Consistent marginals for the spin-1 XXZ comb with single-ion anisotropy

Each cell n ∈ ℤ has spins aₙ and bₙ of length 1 (ħ = 1), and

H = Σₙ [aˣₙaˣₙ₊₁ + aʸₙaʸₙ₊₁ + 3 aᶻₙaᶻₙ₊₁ + 0.5 (aˣₙbˣₙ + aʸₙbʸₙ) + 1.5 aᶻₙbᶻₙ + (aᶻₙ)² + (bᶻₙ)²].

Bound the ground-state energy per cell, e, by requiring a cluster's density matrix to look translation invariant.

Gaps and percentages come from the printed, rounded numbers, unless stated otherwise.

On the consecutive sites a₁, b₁, a₂, b₂, a₃ (written a₁…a₃), sharing each term equally among its copies gives

K = (1/2) [aˣ₁aˣ₂ + aʸ₁aʸ₂ + aˣ₂aˣ₃ + aʸ₂aʸ₃ + (bᶻ₁)² + (bᶻ₂)²] + (3/2) (aᶻ₁aᶻ₂ + aᶻ₂aᶻ₃) + (1/4) (aˣ₁bˣ₁ + aʸ₁bʸ₁ + aˣ₂bˣ₂ + aʸ₂bʸ₂) + (3/4) (aᶻ₁bᶻ₁ + aᶻ₂bᶻ₂) + (1/3) [(aᶻ₁)² + (aᶻ₂)² + (aᶻ₃)²],

whose translates add up to H. The lowest sectors of K begin at −2.534 for total Sᶻ = 0 (51 states), −2.71665 for ±1 (45) and −2.476 for ±2 (30). So e ≥ −2.7167 (bounds are verified and rounded outwards). Averaged over translations, the true state has the same reduced density matrix (marginal) on a₁b₁a₂ and a₂b₂a₃, and minimizing ⟨K⟩ under that condition raises the bound to −2.6513. To see what matters, each row below requires one more operator to have the same mean on all its copies in the cluster. Each was picked for its gain and simplicity, from up to 13 tried at that step.

operator | copies' means in the previous optimal density matrix | e ≥ | part of the full gain so far | lost if only this row is dropped (from unrounded values)
aᶻₙaᶻₙ₊₁ | −0.913, −0.945 | −2.6975 | 29% | under 0.1%
(aᶻₙ)² | 0.968, 0.947, 0.961 | −2.6896 | 41% | 0.6%
aˣₙbˣₙ + aʸₙbʸₙ | −0.32, −0.16 | −2.6658 | 78% | 22%
bᶻₙaᶻₙ₊₁ | 0.925, 0.942 | −2.6644 | 80% | 19%
aᶻₙbᶻₙ | −0.955, −0.932 | −2.6525 | 98% | 18%

The multipliers of these conditions add terms that cancel between translates. Rounded, they give the certificate

K′ = 0.5 (aˣ₁aˣ₂ + aʸ₁aʸ₂) + 0.5 (aˣ₂aˣ₃ + aʸ₂aʸ₃) + 1.4 aᶻ₁aᶻ₂ + 1.6 aᶻ₂aᶻ₃ + 0.05 (aˣ₁bˣ₁ + aʸ₁bʸ₁) + 0.45 (aˣ₂bˣ₂ + aʸ₂bʸ₂) − 0.5 aᶻ₁bᶻ₁ + 2 aᶻ₂bᶻ₂ + 0.7 (aᶻ₁)² + 0.05 (aᶻ₂)² + 0.25 (aᶻ₃)² + 0.5 (bᶻ₁)² + 0.5 (bᶻ₂)² − 1.2 bᶻ₁aᶻ₂ + 1.2 bᶻ₂aᶻ₃.

The lowest sectors of K′ begin at −2.637 for total Sᶻ = 0, −2.6537 for ±1 and −2.497 for ±2. So e ≥ −2.6537. The last row's −2.6525 uses the multipliers before rounding, and the full −2.6513 uses all the conditions, in separate certificates.

Matrix-product states of bond dimension χ give e ≤ −2.6445 (χ = 2), −2.6470 (χ = 4) and −2.6472 (χ = 8 to 32). The best product state found has −2.5000, so the correlation energy is about 0.1472. The table's three lower bounds impose no condition, equal means for the terms of H, and equal marginals. The gap from the third to −2.6472 is given relative to the correlation energy.

best cluster tried of each length | states | no condition | terms of H | marginals | gap | time
a₁b₁a₂ | 27 | −2.882 | −2.870 | −2.870 | 151% | 0.2 s
a₁…b₂ | 81 | −2.868 | −2.868 | −2.868 | 150% | 0.05 s
a₁…a₃ | 243 | −2.7167 | −2.659 | −2.6513 | 2.8% | 0.1 s
b₁…a₄ | 729 | −3.044 | −2.659 | −2.6497 | 1.7% | 0.9 s

Hence −2.6497 ≤ e ≤ −2.6472. The lower bound comes from the marginals on b₁…a₄, by a separate certificate that is not printed. On b₁…a₄, operators outside H close 79% of the gap left at −2.659.

uncertified mean | optimum on 5 spins | on 6 | trial state
aˣₙaˣₙ₊₁ + aʸₙaʸₙ₊₁ | −0.219 | −0.213 | −0.204
aᶻₙaᶻₙ₊₁ | −0.947 | −0.949 | −0.952
aˣₙbˣₙ + aʸₙbʸₙ | −0.203 | −0.192 | −0.189
aᶻₙbᶻₙ | −0.962 | −0.968 | −0.970
(aᶻₙ)² | 0.967 | 0.969 | 0.971
(bᶻₙ)² | 0.985 | 0.990 | 0.991
bᶻₙaᶻₙ₊₁ | 0.952 | 0.958 | 0.961

The optimum has entropy 1.17 bits on a₁…a₃ but 1.27 on a₁b₁a₂, a drop that no translation-invariant state can have. On b₁…a₄ the drop is 0.041 bits.

With coefficient g on O = (aᶻₙ)² + (bᶻₙ)², equal marginals within b₁…a₄ and freshly optimized trial states with χ ≤ 16 give:

g | e ≥ | e ≤ | product state | gap | ⟨O⟩ at the optimum | in the trial state
0.25 | −4.1251 | −4.1237 | −4.0000 | 1.1% | 1.973 | 1.974
0.5 | −3.6322 | −3.6306 | −3.5000 | 1.2% | 1.970 | 1.971
1 | −2.6497 | −2.6472 | −2.5000 | 1.7% | 1.959 | 1.962
1.5 | −1.793 | −1.723 | −1.520 | 34% | 0.925 | 1.002
2 | −1.361 | −1.259 | −1.000 | 39% | 0.811 | 0.902